Casimir inequalities for a spin-(½, 5/2, ½) Heisenberg strip with three sites and two octagons per cell

Each cell n ∈ ℤ has spins aₙ, bₙ and cₙ of lengths ½, 5/2 and ½ (ħ = 1), and

H = Σₙ [aₙ·bₙ + bₙ·cₙ₊₁ + aₙ·cₙ + cₙ·aₙ₊₂].

Bound the ground-state energy per cell, e, in exact rationals by adding angular momenta.

Bounds and percentage ranges are rounded outwards (lower ends down, upper ends up), but a fraction's decimal after ≈ is rounded to the nearest. The gap and percentages come from the printed bounds.

Averaged over n, let x = ⟨aₙ·bₙ + bₙ·cₙ₊₁⟩/2, y = ⟨aₙ·cₙ⟩ and z = ⟨cₙ·aₙ₊₂⟩, so that e = 2x + y + z. A block here is two groups of spins, with one coupling inside each and one between them. The pairs in a group of total length A add up to [A(A + 1) − Σs(s + 1)]/2, and groups of lengths A ≥ B have a scalar product in [−B(A + 1), AB]. A block's lowest level, averaged over its images under the lattice's symmetries, is a linear inequality on the means, and a linear program combines these.

Single bonds give x ≥ −7/4, y ≥ −3/4 and z ≥ −3/4, so e ≥ −7/2 − 3/4 − 3/4 = −5.

Blocks of three spins:
- a₁·(b₁ + c₁) ≥ −½×(3 + 1), so x + y ≥ −2 (the last optimum had −5/2).
- a₃·(c₁ + b₃) ≥ −½×(3 + 1), so x + z ≥ −2 (was −5/2).
Then e = (x + y) + (x + z) ≥ −2 − 2 = −4. An optimal point is x = −3/2, y = −1/2, z = −1/2. Such blocks of four, five or six gain nothing in x, y and z alone.

All two-group blocks of up to six among nine consecutive spins (ordered a₁, b₁, c₁, a₂, …), with 17 unknowns, stay at −4.

From above, take products of blocks in which two groups at full length are coupled to their least total spin. The projection theorem gives the moments, and a bond between blocks has their product. Periods of 1, 2 and 3 cells were searched.
- Single spins, repeated every two cells: point a₁, b₂, c₂ up and b₁, c₁, a₂ down. Then x = −5/4, y = −1/4 and z = −1/4, so e ≤ −3.
- Pairs, repeated every two cells: couple b₁ with c₂ to total spin 2, pointing down, so that ⟨b₁·c₂⟩ = −7/4, ⟨bᶻ₁⟩ = −7/3 and ⟨cᶻ₂⟩ = 1/3; likewise b₂ with a₂, pointing up; point a₁ up and c₁ down. Then x = (−2×7/6 − 2×7/4)/4 = −35/24, y = (−1/4 − 1/9)/2 = −13/72 and z = (−1/4 − 1/9)/2 = −13/72, so e ≤ −59/18 ≈ −3.2778.
- Up to five spins, repeated every two cells: couple b₁ with a₁ + c₂ (spin 1) to total spin 3/2, pointing up, so that, for example, ⟨a₁·b₁⟩ = −7/4, ⟨bᶻ₁⟩ = 21/10 and ⟨aᶻ₁⟩ = −3/10; likewise b₂ with a₂ + c₃, pointing down. Then x = −7/4, y = −9/100 and z = −9/100, so e ≤ −92/25 = −3.68.

Numerically, weighted clusters of 9 spins certify e ≥ −3.898 (0.2 s for the best cluster tried), and a matrix-product state of bond dimension 32 certifies e ≤ −3.815 (2 s). The gap between the rational bounds −4 and −92/25 is 0.320, about 8.4% of |e| ≈ 3.815. By the numerical bounds, the rational lower bound's own error is 31 to 58% of that gap.

The matrix-product state has x = −1.695, y = −0.216 and z = −0.210 (uncertified). Its excess over −4, which includes its own error, is the sum of each inequality's slack times its multiplier:

inequality | slack | multiplier | product
x + y ≥ −2 | 0.089 | 1 | 0.089
x + z ≥ −2 | 0.095 | 1 | 0.095

These products, from the rounded means, add up to 0.184.

With coupling J on the z bonds, e = 2x + y + Jz. Other blocks then matter too:
- a₃·(c₁ + b₃ + c₃) ≥ −½×(7/2 + 1), so x + y + z ≥ −9/4.

J | optimal x, y, z | e ≥
0 to 2 | −7/4, −1/4, −1/4 | −15/4 − (1/4)J
2 to 4 | −5/4, −1/4, −3/4 | −11/4 − (3/4)J